A sum of squares for two coupled anharmonic coordinates

(a) A particle in two dimensions has H = −∇² + V with V = x⁴ + y⁴/2 − xy/4 (ħ²/2m = 1). E₀ is its lowest energy. Enclose E₀ between a sum of squares and a Gaussian.
(b) As in (a), with V = x⁴ + y⁴/2 − xy/2.

Bounds are rounded outwards (lower ones down, upper ones up). Gaps and percentages come from the rounded numbers as printed.

(a) For any real vector field W, H = ΣAᵢ†Aᵢ + U with Aᵢ = ∂ᵢ + Wᵢ and U = V + div W − |W|². So E₀ ≥ min U.

W = (3x/4, 3y/4) has div W = 3/2 and |W|² = 9x²/16 + 9y²/16, so
  U = x⁴ + y⁴/2 − 9x²/16 − xy/4 − 9y²/16 + 3/2
    = (x² − y²/4 − 9/32)² + (7/16)(y² − 45/56)² + (1/2)(xy − 1/4)² + 31/28
and E₀ ≥ 31/28 > 1.10.

W = (x − y/20, 3y/4 − x/20) has div W = 7/4 and |W|² = 401x²/400 − 7xy/40 + 113y²/200, so
  U = x⁴ + y⁴/2 − 401x²/400 − 3xy/40 − 113y²/200 + 7/4
    = (x² − y²/12 − 401/800)² + (71/144)(y² − 9339/14200)² + (1/6)(xy − 9/40)² + 362681/284000
and E₀ ≥ 362681/284000 > 1.27.

Upper bound. Let ψ² be Gaussian with covariance C = [[α, κ], [κ, β]] and mean 0, so that its kinetic energy is tr C⁻¹/4. Here ⟨V⟩ = 3α² + 3β²/2 − κ/4. With α = 2/5, β = 2/5 and κ = 0, E₀ ≤ (5/8 + 5/8) + (12/25 + 6/25) = 197/100 = 1.97.

So 1.27 ≤ E₀ ≤ 1.97, a gap of 37% of the zero-point energy (1.91). Numerically (uncertified) E₀ ≈ 1.900. On the same scale the lower bounds 1.10 and 1.27 miss it by 42% and 33%, and the upper by 3.7%.

(b) W = (2x/3, 2y/3) has div W = 4/3 and |W|² = 4x²/9 + 4y²/9, so
  U = x⁴ + y⁴/2 − 4x²/9 − xy/2 − 4y²/9 + 4/3
    = (x² − y²/4 − 2/9)² + (7/16)(y² − 40/63)² + (1/2)(xy − 1/2)² + 4457/4536
and E₀ ≥ 4457/4536 > 0.98.

W = (x − y/8, 3y/4 − x/8) has div W = 7/4 and |W|² = 65x²/64 − 7xy/16 + 37y²/64, so
  U = x⁴ + y⁴/2 − 65x²/64 − xy/16 − 37y²/64 + 7/4
    = (x² − y²/20 − 65/128)² + (199/400)(y² − 4025/6368)² + (1/10)(xy − 5/16)² + 4087/3184
and E₀ ≥ 4087/3184 > 1.28.

Upper bound. Here ⟨V⟩ = 3α² + 3β²/2 − κ/2. With α = 2/5, β = 2/5 and κ = 0, E₀ ≤ (5/8 + 5/8) + (12/25 + 6/25) = 197/100 = 1.97.

So 1.28 ≤ E₀ ≤ 1.97, a gap of 36% of the zero-point energy (1.94). Numerically (uncertified) E₀ ≈ 1.894. On the same scale the lower bounds 0.98 and 1.28 miss it by 47% and 32%, and the upper by 3.9%.